Driven two-photon Jaynes–Cummings model: lowest level of a sector

A doublet (σz = ±1, σ₊ = σ₋† = |↑⟩⟨↓|) couples to an untruncated oscillator a. In units of a's quantum,
H = a†a + 0.25σz + 0.1(a²σ₊ + a†²σ₋) + 0.25(σ₊ + σ₋).
Enclose the lowest energy E among the states that H connects to |0,↓⟩ (no quanta).

Bounds are rounded outwards (lower ones down, upper ones up). Gaps, misses and percentage errors come from the printed numbers.

a²σ₊ annihilates |0,↓⟩, and σ₊ and a†²σ₋ alternately generate |0,↓⟩, |0,↑⟩, |2,↓⟩, |2,↑⟩, |4,↓⟩, …. In this chain d(n) = ⟨n|H|n⟩ and β(n) = ⟨n−1|H|n⟩², counting sites from 0.
|2j,↓⟩: d(2j) = 2j − 0.25, β(2j) = 0.01(2j)(2j−1).
|2j,↑⟩: d(2j+1) = 2j + 0.25, β(2j+1) = 0.0625.
Thus d = −0.25, 0.25, 1.75, 2.25, 3.75, 4.25, 5.75, 6.25, … and β = 0, 0.0625, 0.02, 0.0625, 0.12, 0.0625, 0.3, 0.0625, ….

For any weight q > 0, a link can lower the energy by at most qψ(n)² + (β/q)ψ(n−1)², by a completed square. So H ≥ diag R, with R(n) = d(n) − q(n) − β(n+1)/q(n+1) and q(0) = 0. The weights q(2j) = 0.5(2j) and q(2j+1) = 0.5 give
R(2j) = 2j − 0.25 − 0.5(2j) − 0.125 = j − 0.375,
R(2j+1) = 2j + 0.25 − 0.5 − 0.02(2j+1) = 1.96j − 0.27.
So R = −0.375, −0.27, 0.625, 1.69, 1.625, … and E ≥ R(0) = −0.375.

Now keep sites 0 to 3 exact. For the tail, q(2j) = 0.8(2j) and q(2j+1) = 2.5 give
R(2j) = 2j − 0.25 − 0.8(2j) − 0.025 = 0.4j − 0.275,
R(2j+1) = 2j + 0.25 − 2.5 − 0.0125(2j+1) = 1.975j − 2.2625.
Beyond site 3, R(n) ≥ R(4) = 0.525 ≥ x = −0.3551, so there the pivots of H − x, eliminated inwards by p(n) = d(n) − x − β(n+1)/p(n+1), are at least q(n). From q(4) = 3.2, rounding down:
p(3): 2.6051 − 0.12/3.2 → 2.5676
p(2): 2.1051 − 0.0625/2.5676 → 2.0807
p(1): 0.6051 − 0.02/2.0807 → 0.5954
p(0): 0.1051 − 0.0625/0.5954 → 0.0001
All are positive, so E ≥ −0.3551. The state ψ = (50, −21, 1) has Σψ² = 2942 and Σdψ² = −625 + 110.25 + 1.75 = −513, and the links subtract 2(1050√0.0625 + 21√0.02) ≥ 530.93, so ⟨H⟩ ≤ (−513 − 530.93)/2942 ≤ −0.3548.

The coupling lowers the level by S = d(0) − E ≈ 0.105. Each row is a separate certificate, whose pivots keep more digits than the worked ones.
last site kept | lower (pivots) | upper (chain cut there) | gap/S | time
1 | −0.3555 | −0.3535 | 0.019 | 3 ms
2 | −0.354979 | −0.354960 | 1.8e-4 | 2 ms
3 | −0.35497760 | −0.35497735 | 2.4e-6 | 3 ms
4 | −0.3549775409 | −0.3549775396 | 1.2e-8 | 4 ms

The bound −0.375 misses by 19% of S, of which 82% is ⟨R⟩ − R(0) and 18% the dropped squares. Uncertified, ⟨a†a⟩ ≈ 0.00140 and ⟨σz⟩ ≈ −0.700.

Second-order perturbation theory about site 0 gives −0.25 − 0.0625/0.5 ≈ −0.37500, which is too low by 19% of S. Fourth order adds (0.0625/0.5²)(0.0625/0.5 − 0.02/2) ≈ 0.02875, and the sum, −0.34625, is too high by 8.3% of S.

With the couplings scaled by λ, new round weights, and the miss and S taken from each row's upper bound:
λ | bound from the least R | E | its miss/S
0.25 | −0.28125 | [−0.25771, −0.25770] | 306%
0.5 | −0.28125 | [−0.27964, −0.27963] | 5.5%
1.5 | −0.4750 | [−0.4555, −0.4554] | 9.5%
2 | −0.5900 | [−0.5692, −0.5691] | 6.5%
3 | −0.8400 | [−0.8174, −0.8173] | 4.0%